Quantum free energy of a sextic oscillator at T = 1/2

With ħ and Boltzmann's constant 1, H = p²/2 + V on the whole line, and V = x⁶. Bound F = −T ln Z, where Z = tr e^(−H/T).

Bounds are rounded outwards (lower ones down, upper ones up), and the gaps between them come from the printed numbers, unless stated otherwise.

Take a Gaussian state centred at 0 with variances 6/25 in x and 10/9 in p. By Wick, ⟨x⁶⟩ ≈ 0.20736, so ⟨H⟩ ≈ 0.55556 + 0.20736 ≈ 0.7629. The variances' product is (n + ½)² = 4/15, and that Bose occupation n gives the entropy S = (n + 1)ln(n + 1) − n ln n ≈ 0.0839. Any state has ⟨H⟩ − TS ≥ F (Gibbs–Bogoliubov), so F ≤ 0.7210.

Oscillator states |n⟩ of frequency 9/4 have ⟨H⟩ ≈ 0.21948n³ + 0.32922n² + 1.5640n + 0.72711, whose lowest values are 0.727, 2.840, 6.928, 14.308, 26.297. By Peierls's inequality their Boltzmann factors sum to at most Z, so all those with n ≤ 39 together give F ≤ 0.7199.

From below, V = (3/4)x² − 1/4 + P with P = (x² + 1)(x² − 1/2)² ≥ 0. Dropping P lowers every level, and leaves a harmonic well with floor −1/4 and ω² = 3/2. The floor plus T ln(2 sinh(ω/2T)), about −0.2500 + 0.5672, gives F ≥ 0.3172.

Golden–Thompson, tr e^(A+B) ≤ tr e^A e^B, puts F above its classical value: Z ≤ √(T/2π) ∫e^(−V/T). The first factor is 0.282095, and interval arithmetic puts the integral at most 1.6531, so F ≥ 0.3814. Keeping ω²x²/2 with the kinetic energy, for ω = 3/2, Mehler's kernel gives Z ≤ √(ω/(2π sinh(ω/T))) ∫exp((κx² − V)/T) with κ = ω²/2 − Tω tanh(ω/2T) ≈ 0.4461. The first factor is 0.15437, and with κ unrounded the integral is at most 2.1294, so F ≥ 0.5562.

Jensen's inequality for paths about their centroid (Feynman–Hibbs) smears V with variance 1/(12T) = 1/6 into x⁶ + (5/2)x⁴ + (5/4)x² + 5/72. The same formula then bounds Z from below, with an integral of at least 0.7629, so F ≤ 0.7681. Binding paths to their centroid with frequency ω = 7/3 (Feynman–Kleinert) cuts the variance to v = (T/ω²)(u coth u − 1) ≈ 0.126517, where u = ω/2T, and adds T ln(sinh u/u) − ω²v/2 ≈ 0.04731. The potential is then about x⁶ + 1.898x⁴ + 0.7203x² + 0.07769. Unrounded, it gives an integral of at least 0.868069, so F ≤ 0.7035.

Another split, picked for its gap in a larger basis, is V = (16/3)x² − 128/27 + P with P = (x² + 8/3)(x² − 4/3)². Now keep P, and let Π project on the harmonic well's lowest states. The levels of ΠHΠ bound F from above. Replacing P by the smaller PΠ(ΠPΠ)⁻¹ΠP (Bazley–Fox) bounds it from below, and changes only finitely many harmonic levels, so the rest sum exactly. Gaps are relative to the estimated mean energy above V's minimum, Δ ≈ 0.723.
states | F ≥ | F ≤ | gap/Δ | time
2 | 0.571 | 0.861 | 40% | <0.01 s
4 | 0.661 | 0.680 | 2.6% | <0.01 s
6 | 0.6685 | 0.6758 | 1.0% | <0.01 s
8 | 0.6690 | 0.6706 | 0.22% | <0.01 s
12 | 0.66955 | 0.66970 | 0.021% | <0.01 s
16 | 0.6695796 | 0.6695865 | 0.00095% | <0.01 s
24 | 0.6695811 | 0.6695813 | 2.8×10⁻⁵% | <0.01 s
With 12 states the first levels lie in [0.6806, 0.6809], [2.5797, 2.5801], [5.393, 5.399], [8.87, 8.89], [12.88, 12.94]. With the first split, 12 states would leave an unrounded gap of 1.6% of Δ.

These are the bounds on F over a range of temperatures, with each simple method's parameters chosen anew.
T | harmonic: F ≥ | classical: F ≥ | Mehler: F ≥ | 24 states | Gaussian: F ≤ | Peierls: F ≤ | Hibbs: F ≤ | Kleinert: F ≤
2 | −0.943 | −0.323 | −0.221 | [−0.132, −0.131] | 0.068 | −0.002 | −0.118 | −0.122
1 | 0.041 | 0.300 | 0.434 | [0.533, 0.534] | 0.621 | 0.611 | 0.568 | 0.553
1/2 | 0.317 | 0.381 | 0.556 | [0.669, 0.670] | 0.721 | 0.720 | 0.769 | 0.704
1/4 | 0.363 | 0.306 | 0.538 | [0.680, 0.681] | 0.728 | 0.727 | 1.199 | 0.724
1/8 | 0.368 | 0.210 | 0.498 | [0.680, 0.681] | 0.728 | 0.727 | 4.936 | 0.726